Ising model on the trellis lattice, with J₁, J₂, J₂′, J₃, J₇ and h

The infinite trellis lattice has sites (0,0), (0,1), repeated with periods (2,0) and (1,2), with metric R² = x² + 3y². Each site has a spin σ = ±1, and H = Σ J σᵢσⱼ − Σ h σᵢ, counting each pair once, with couplings labelled by symmetry class.

class | R² | example | pairs per site
1 | 3 | (0,0) to (0,1) | 1/2
2 | 4 | (1,−1) to (0,0) | 1
2′ | 4 | (0,0) to (2,0) | 1
3 | 7 | (0,0) to (2,1) | 1
7 | 19 | (0,0) to (4,1) | 1

Bound the ground-state energy per site, E₀, for (J₁, J₂, J₂′, J₃, J₇, h) = (−8, 3, 1, −1, 1, 3), (4, 3, 1, 1, −1, 9), (3, 1, 2, 2, −2, 8), (−5, −4, 1, 1, 2, 2), (8, 2, −2, −3, 1, 8) and (−12, 9, 8, −5, −1, 19).

With spatial averages M = ⟨σ⟩ and C = ⟨σᵢσⱼ⟩, the energy per site is E = (1/2)J₁C₁ + J₂C₂ + J₂′C₂′ + J₃C₃ + J₇C₇ − hM. An inequality that holds in every state of a small cluster can be averaged over all the cluster's symmetry images. That makes it a linear constraint on these moments in any configuration, periodic or not. Below, a, b, c, … are the values on a cluster's sites, in order, and brackets give the classes of their pairs. Each step adds a constraint that the last optimum violates, and minimizes E again. The steps were picked from a wider search, with the final certificate known.

For (−8, 3, 1, −1, 1, 3), E = −3M − 4C₁ + 3C₂ + C₂′ − C₃ + C₇. Term by term, E ≥ −13 at the moments (M, C₁, C₂, C₂′, C₃, C₇) = (1, 1, −1, −1, 1, −1).
On the pair a (1,−1), b (0,0) [in class 2], L₁ = ⟨(1−a)(1−b)⟩ = 1 − 2M + C₂ ≥ 0. It was −2 at the last optimum; now linear programming gives E ≥ −10 at (0, 1, −1, −1, 1, −1).
On the right triangle a (0,0), b (2,0), c (0,1) [ac in class 1; ab in 2′; bc in 3], ⟨(a+b−c)²⟩ = 3 − 2C₁ + 2C₂′ − 2C₃ ≥ 1, as the sum is odd, so L₂ = 1 − C₁ + C₂′ − C₃ ≥ 0. It was −2; now E ≥ −8 at (0, 1, −1, −1, −1, −1).
On (1,−1), (0,0), (2,0) [ab, ac in 2; bc in 2′], (a+b+c)² ≥ 1 gives L₃ = 1 + 2C₂ + C₂′ ≥ 0. It was −2, but (0, 1, −1, 1, 1, −1) still reaches −8.
On (−2,0), (0,0), (2,1) [ab in 2′; bc in 3; ac in 7], (a−b+c)² ≥ 1 gives L₄ = 1 − C₂′ − C₃ + C₇ ≥ 0. It was −2; now E ≥ −29/4 at (1/4, 1, −1/2, 0, 0, −1).
On (0,0), (4,1) [in class 7], L₅ = ⟨(1−a)(1−b)⟩ = 1 − 2M + C₇ ≥ 0. It was −1/2; now E ≥ −7 at (1/5, 1, −3/5, 1/5, 1/5, −3/5).
The certificate is E + 7 = L₁ + (1/2)L₂ + L₃ + (1/2)L₄ + (1/2)L₅ + (7/2)(1 − C₁), in which no term is negative. From above, a search of periodic cells suggests σ = −1 only where x ≡ 0, 2 mod 5 (10-site cell). Per cell 0 of 5, 8 of 10, 4 of 10, 4 of 10 and 8 of 10 pairs are antiparallel, which matches the optimum, so E₀ = −7.
Relative to the ordering energy (a uniformly random configuration’s energy minus this one’s), 7, the gap went 86%, 43%, 14%, 14%, 3.6%, 0, and dropping one constraint reopens it to 29% (L₁), 9.5% (L₂), 14% (L₃), 14% (L₄) or 3.6% (L₅). For general couplings the multipliers are (J₂ − 2J₂′ − 2J₃ − 4J₇ + 2h)/5 on L₁, (4J₂′ + h − 2J₂ − 6J₃ − 2J₇)/10 on L₂, (2J₂ + J₂′ + J₃ + 2J₇ − h)/5 on L₃, (2J₂ − 4J₂′ − 4J₃ + 2J₇ − h)/10 on L₄, (4J₂′ + 4J₃ + 8J₇ + h − 2J₂)/10 on L₅ and (2J₂ + 6J₃ + 2J₇ − 5J₁ − 4J₂′ − h)/10 on (1 − C₁). Varying J₃ alone, the proof holds for −9/4 ≤ J₃ ≤ −1/6. Below −9/4 the structure is beaten by σ = −1 only where x ≡ 0 mod 2 (4-site cell), with moments (0, 1, −1, 1, 1, 1).

For (4, 3, 1, 1, −1, 9), E = −9M + 2C₁ + 3C₂ + C₂′ + C₃ − C₇. With L₁ to L₅, E ≥ −11 at (1, −1, 1, −1, −1, 1).
On (0,0), (0,1) [in class 1], L₆ = ⟨(1−a)(1−b)⟩ = 1 − 2M + C₁ ≥ 0. It was −2; now E ≥ −15/2 at (1/2, 0, 0, −1, −1, 1).
On the sites of L₂, (a+b+c)² ≥ 1 gives L₇ = 1 + C₁ + C₂′ + C₃ ≥ 0. It was −1; now E ≥ −7 at (1, 1, 1, −1, −1, 1).
On (0,0), (2,0) [in class 2′], L₈ = ⟨(1−a)(1−b)⟩ = 1 − 2M + C₂′ ≥ 0. It was −2; now E ≥ −13/2 at (1/2, 0, 0, 0, −1, 1).
On the sites of L₄, (b+c−a)² ≥ 1 gives L₉ = 1 − C₂′ + C₃ − C₇ ≥ 0. It was −1; now E ≥ −19/3 at (1/3, −1/3, −1/3, −1/3, −1/3, 1).
On the rectangle a (0,0), b (2,0), c (0,1), d (2,1) [ac, bd in 1; ab, cd in 2′; ad, bc in 3], ⟨(a+b+c+d−1)²⟩ = 5 − 8M + 4C₁ + 4C₂′ + 4C₃ ≥ 1, so L₁₀ = 1 − 2M + C₁ + C₂′ + C₃ ≥ 0. It was −2/3; now E ≥ −23/4 at (1/4, −1/2, −1/2, 0, 0, 1).
The certificate is E + 23/4 = (5/2)L₁ + (1/4)L₃ + (9/8)L₆ + (1/8)L₉ + (7/8)L₁₀ + (7/8)(1 − C₇). Take σ = −1 only where x + 4y ≡ 0, 1, 2 mod 8 (16-site cell). Per cell 6 of 8, 12 of 16, 8 of 16, 8 of 16 and 0 of 16 pairs are antiparallel, which matches the optimum, so E₀ = −23/4.
Relative to the ordering energy, 23/4, the gap went 91%, 30%, 22%, 13%, 10%, 0, and dropping one constraint reopens it to 57% (L₁), 4.3% (L₃), 22% (L₆), 4.3% (L₉) or 10% (L₁₀). As C₃ = −(1/2)L₆ + (1/2)L₉ + (1/2)L₁₀ − (1/2)(1 − C₇), any configuration within ε of E₀ has −(4/7)ε ≤ C₃ ≤ 4ε.

For (3, 1, 2, 2, −2, 8), E = −8M + (3/2)C₁ + C₂ + 2C₂′ + 2C₃ − 2C₇. With L₁ to L₁₀, E ≥ −6 at (1/2, 0, 0, 0, 0, 1).
The certificate is E + 6 = L₁ + (1/4)L₆ + (3/2)L₈ + (3/4)L₉ + (5/4)L₁₀ + (5/4)(1 − C₇). Take σ = −1 only where 2x − y ≡ 0, 7 mod 16 (8-site cell). Per cell 2 of 4, 4 of 8, 4 of 8, 4 of 8 and 0 of 8 pairs are antiparallel, which matches the optimum, so E₀ = −6.
Relative to the ordering energy, 6, dropping one constraint reopens the gap to 8.3% (L₁), 8.3% (L₆), 25% (L₈), 25% (L₉) or 14% (L₁₀). The simpler choice of σ = −1 only where 2x − y ≡ 0, 7 mod 8 (4-site cell) has moments (0, 1, 0, −1, −1, 1), so the certificate's nonzero terms are L₁ = 1 and L₆ = 2, and it lies 1 + (1/4)·2 = 3/2 above the lower bound.

For (−5, −4, 1, 1, 2, 2), E = −2M − (5/2)C₁ − 4C₂ + C₂′ + C₃ + 2C₇. With L₁ to L₁₀, E ≥ −21/2 at (0, 1, 1, −1, −1, −1).
On the sites of L₃, (b+c−a)² ≥ 1 gives L₁₁ = 1 − 2C₂ + C₂′ ≥ 0. It was −2; now E ≥ −17/2 at (0, 1, 1, 1, −1, −1).
On the sites of L₂, (b+c−a)² ≥ 1 gives L₁₂ = 1 − C₁ − C₂′ + C₃ ≥ 0. It was −2; now E ≥ −13/2 at (0, 1, 1/2, 0, 0, −1).
The certificate is E + 13/2 = L₅ + 2L₁₁ + L₁₂ + (3/2)(1 − C₁) + (1 + C₇). Take σ = −1 only where 2x − y ≡ 0, 3, 4, 15 mod 16 (8-site cell). Per cell 0 of 4, 2 of 8, 4 of 8, 4 of 8 and 8 of 8 pairs are antiparallel, which matches the optimum, so E₀ = −13/2.
Relative to the ordering energy, 13/2, the gap went 62%, 31%, 0, and dropping one constraint reopens it to 15% (L₅), 62% (L₁₁) or 31% (L₁₂). For general couplings the multipliers are (−J₂ − 2J₂′ − 2J₃)/4 on L₄, h/2 on L₅, −J₂/2 on L₁₁, (2J₃ − J₂ − 2J₂′)/4 on L₁₂, (J₂ + 2J₂′ − 2J₁ − 2J₃)/4 on (1 − C₁) and (J₂ + 2J₂′ + 2J₃ + 4J₇ − 2h)/4 on (1 + C₇). Varying h alone, the proof holds for 0 ≤ h ≤ 4. Above 4 the structure is beaten by σ = +1 everywhere, with moments (1, 1, 1, 1, 1, 1).

For (8, 2, −2, −3, 1, 8), E = −8M + 4C₁ + 2C₂ − 2C₂′ − 3C₃ + C₇. With L₁ to L₁₂, E ≥ −10 at (0, −1, −1, 1, 1, 1).
On the sites of L₂, (a−b+c)² ≥ 1 gives L₁₃ = 1 + C₁ − C₂′ − C₃ ≥ 0. It was −2; now E ≥ −22/3 at (1/3, −1/3, −1/3, −1/3, 1, −1/3).
On a (0,0), b (0,1), c (2,1), d (−1,2), e (1,2), add these lines, whose means follow the arrows:
  −(a + b + d + e) → −4M
  ab → C₁
  2ce + bd + be → 4C₂
  de → C₂′
  −2ac → −2C₃
  ad − ae → 0, in a further class 5, with R² = 13
Over 2⁵ states the least sum is −4, so L₁₄ = 4 − 4M + C₁ + 4C₂ + C₂′ − 2C₃ ≥ 0. It was −4/3; now E ≥ −7 at (1/2, 0, 0, 0, 1, 0).
The certificate is E + 7 = L₁ + L₄ + (5/2)L₆ + (5/4)L₁₃ + (1/4)L₁₄ + (1/4)(1 − C₃). Take σ = −1 only at (0,0), (2,1), with periods (4,0), (2,4) (8-site cell). Per cell 2 of 4, 4 of 8, 4 of 8, 0 of 8 and 4 of 8 pairs are antiparallel, which matches the optimum, so E₀ = −7.
Relative to the ordering energy, 7, the gap went 43%, 4.8%, 0, and dropping one constraint reopens it to 14% (L₁), 7.9% (L₆), 29% (L₁₃) or 4.8% (L₁₄). Dropping just L₄ costs nothing. For general couplings the multipliers are (h − J₁ − 2J₂′ − 2J₇)/2 on L₁, J₇ on L₄, (J₁ − 2J₂ + 2J₂′ + 2J₇ + h)/4 on L₆, (J₁ + 2J₂ − 6J₂′ − 6J₇ − h)/8 on L₁₃, (J₁ + 2J₂ + 2J₂′ + 2J₇ − h)/8 on L₁₄ and (2J₂′ + 3h − 3J₁ − 6J₂ − 8J₃ − 6J₇)/8 on (1 − C₃). Varying h alone, the proof holds for 22/3 ≤ h ≤ 10. Above 10 the structure is beaten by σ = +1 everywhere, with moments (1, 1, 1, 1, 1, 1).

For (−12, 9, 8, −5, −1, 19), E = −19M − 6C₁ + 9C₂ + 8C₂′ − 5C₃ − C₇. With L₁ to L₁₄, E ≥ −52/3 at (1/3, 1, −1/3, −1/3, −1/3, 1).
On a (1,−1), b (3,−1), c (0,0), d (2,0), e (4,0), f (0,1), add:
  f − (a + b + c + d + e) → −4M
  −cf → −C₁
  ac + ad + bd + be → 4C₂
  ab + cd + de → 3C₂′
  −df → −C₃
  −ef → −C₇
Over 2⁶ states the least sum is −4, so L₁₅ = 4 − 4M − C₁ + 4C₂ + 3C₂′ − C₃ − C₇ ≥ 0. It was −4/3; now E ≥ −33/2 at (1/2, 1, 0, 0, 0, 1).
The certificate is E + 33/2 = (13/2)L₁ + (35/8)L₂ + (7/4)L₈ + (5/8)L₁₅ + (1 − C₁) + (3/8)(1 − C₇). Take σ = −1 only at (0,0), (0,1), with periods (4,0), (2,4) (8-site cell). Per cell 0 of 4, 4 of 8, 4 of 8, 4 of 8 and 0 of 8 pairs are antiparallel, which matches the optimum, so E₀ = −33/2.
Relative to the ordering energy, 33/2, the gap went 5.1%, 0, and dropping one constraint reopens it to 39% (L₁), 24% (L₂), 7.1% (L₈) or 5.1% (L₁₅). As C₃ = −L₁ − (5/4)L₂ + (1/2)L₈ + (1/4)L₁₅ + (1 − C₁) − (1/4)(1 − C₇), any configuration within ε of E₀ has −(2/3)ε ≤ C₃ ≤ ε.

The searches whose results were kept took 0.7 s.